Quenched free energy of a disordered mixture of dimers and trimers on a chain

Rods of two and three sites cover part of an infinite chain without overlapping. A step adds a site, with weight u if a dimer starts there, v if a trimer does, or w if it is empty. Steps are independently of type A with u = 3 or B with u = 1, equally likely, and v = 1 and w = 1 throughout. Bound γ = lim ⟨ln Z⟩/N = −βf per step.

Bounds are rounded outwards (lower ones down, upper ones up), and the gaps between them come from the printed numbers.

The state is how many further sites are already covered, 0, 1 or 2. From the old state (row) to the new (column), the transfer matrices are A = [1 3 1; 1 0 0; 0 1 0] and B = [1 1 1; 1 0 0; 0 1 0].

By Jensen, averaging Z itself bounds γ from above: (1/2)A + (1/2)B = [1 2 1; 1 0 0; 0 1 0] has the characteristic polynomial λ³ − λ² − 2λ − 1 and top eigenvalue 2.1479, so γ ≤ 0.7645. Multiplying each type's matrix by some c > 0 only adds ⟨ln c⟩ to γ, but can improve this annealed bound (Morita). Annealing shifts the types' frequencies to 0.566 and 0.434, and c = (3, 4) counters that. It gives [7 13 7; 7 0 0; 0 7 0]/2, with eigenvalue 7.3738, and subtracting (1/2) ln 3 + (1/2) ln 4 leaves γ ≤ 0.7555. Such weights on runs of 2, 3 and 4 steps give 0.755286, 0.7552233 and 0.7552154. From below, ln Z is convex in the entries' logarithms, so each entry may be replaced by its geometric mean: [1 1.732 1; 1 0 0; 0 1 0] has eigenvalue 2.0701, and γ ≥ 0.7275.

End the product of matrices with the column e = (4, 2, 1), which doesn't change γ. A step M after the k steps W multiplies Z by a weighted mean of the ratios of WMe's components to We's, whatever came earlier. So the mean logarithms of the least and greatest ratio bound γ.
k = 0: Ae = (11, 4, 2): 2 to 11/4; Be = (7, 4, 2): 7/4 to 2. So (1/2) ln 2 + (1/2) ln(7/4) ≤ γ ≤ (1/2) ln(11/4) + (1/2) ln 2, or 0.626 ≤ γ ≤ 0.853.
k = 1: AAe = (25, 11, 4): 2 to 11/4; ABe = (21, 7, 4): 7/4 to 2; BAe = (17, 11, 4): 2 to 11/4; BBe = (13, 7, 4): 7/4 to 2. So (1/2) ln 2 + (1/2) ln(7/4) ≤ γ ≤ (1/2) ln(11/4) + (1/2) ln 2, or 0.626 ≤ γ ≤ 0.853.
k = 2: AAAe = (62, 25, 11): 25/11 to 11/4; AABe = (46, 21, 7): 7/4 to 21/11; ABAe = (54, 17, 11): 17/7 to 11/4; ABBe = (38, 13, 7): 7/4 to 13/7; BAAe = (40, 25, 11): 25/11 to 11/4; BABe = (32, 21, 7): 7/4 to 21/11; BBAe = (32, 17, 11): 17/7 to 11/4; BBBe = (24, 13, 7): 7/4 to 13/7. So 0.706 ≤ γ ≤ 0.823.
k = 3: AAAAe = (148, 62, 25): 25/11 to 62/25; AAABe = (116, 46, 21): 46/25 to 21/11; AABAe = (116, 54, 17): 17/7 to 18/7; AABBe = (84, 38, 13): 38/21 to 13/7; ABAAe = (126, 40, 25): 25/11 to 40/17; ABABe = (102, 32, 21): 32/17 to 21/11; ABBAe = (94, 32, 17): 17/7 to 47/19; ABBBe = (70, 24, 13): 35/19 to 13/7; BAAAe = (98, 62, 25): 25/11 to 62/25; BAABe = (74, 46, 21): 46/25 to 21/11; BABAe = (82, 54, 17): 17/7 to 18/7; BABBe = (58, 38, 13): 38/21 to 13/7; BBAAe = (76, 40, 25): 25/11 to 19/8; BBABe = (60, 32, 21): 15/8 to 21/11; BBBAe = (60, 32, 17): 17/7 to 5/2; BBBBe = (44, 24, 13): 11/6 to 13/7. So 0.732 ≤ γ ≤ 0.770.

Gaps are relative to the plain annealed bound's excess over the last row's midpoint, 0.0093.
k | sequences | γ ≥ | γ ≤ | gap | time
3 | 16 | 0.732 | 0.770 | 409% | <0.01 s
4 | 32 | 0.750 | 0.762 | 129% | <0.01 s
5 | 64 | 0.7529 | 0.7575 | 49% | <0.01 s
6 | 128 | 0.7542 | 0.7561 | 20% | <0.01 s
7 | 256 | 0.75493 | 0.75560 | 7.2% | <0.01 s
8 | 512 | 0.75508 | 0.75532 | 2.6% | <0.01 s
10 | 2,048 | 0.755198 | 0.755232 | 0.37% | 0.01 s
12 | 8,192 | 0.7552124 | 0.7552169 | 0.048% | 0.04 s
14 | 32,768 | 0.75521417 | 0.75521479 | 0.0067% | 0.2 s

The periodic chain AB = [4 2 1; 1 1 1; 1 0 0] grows at 0.7880 per step, above γ. Long pure stretches, with eigenvalues 1 + √2 and 1.8393, give 0.7454, below γ.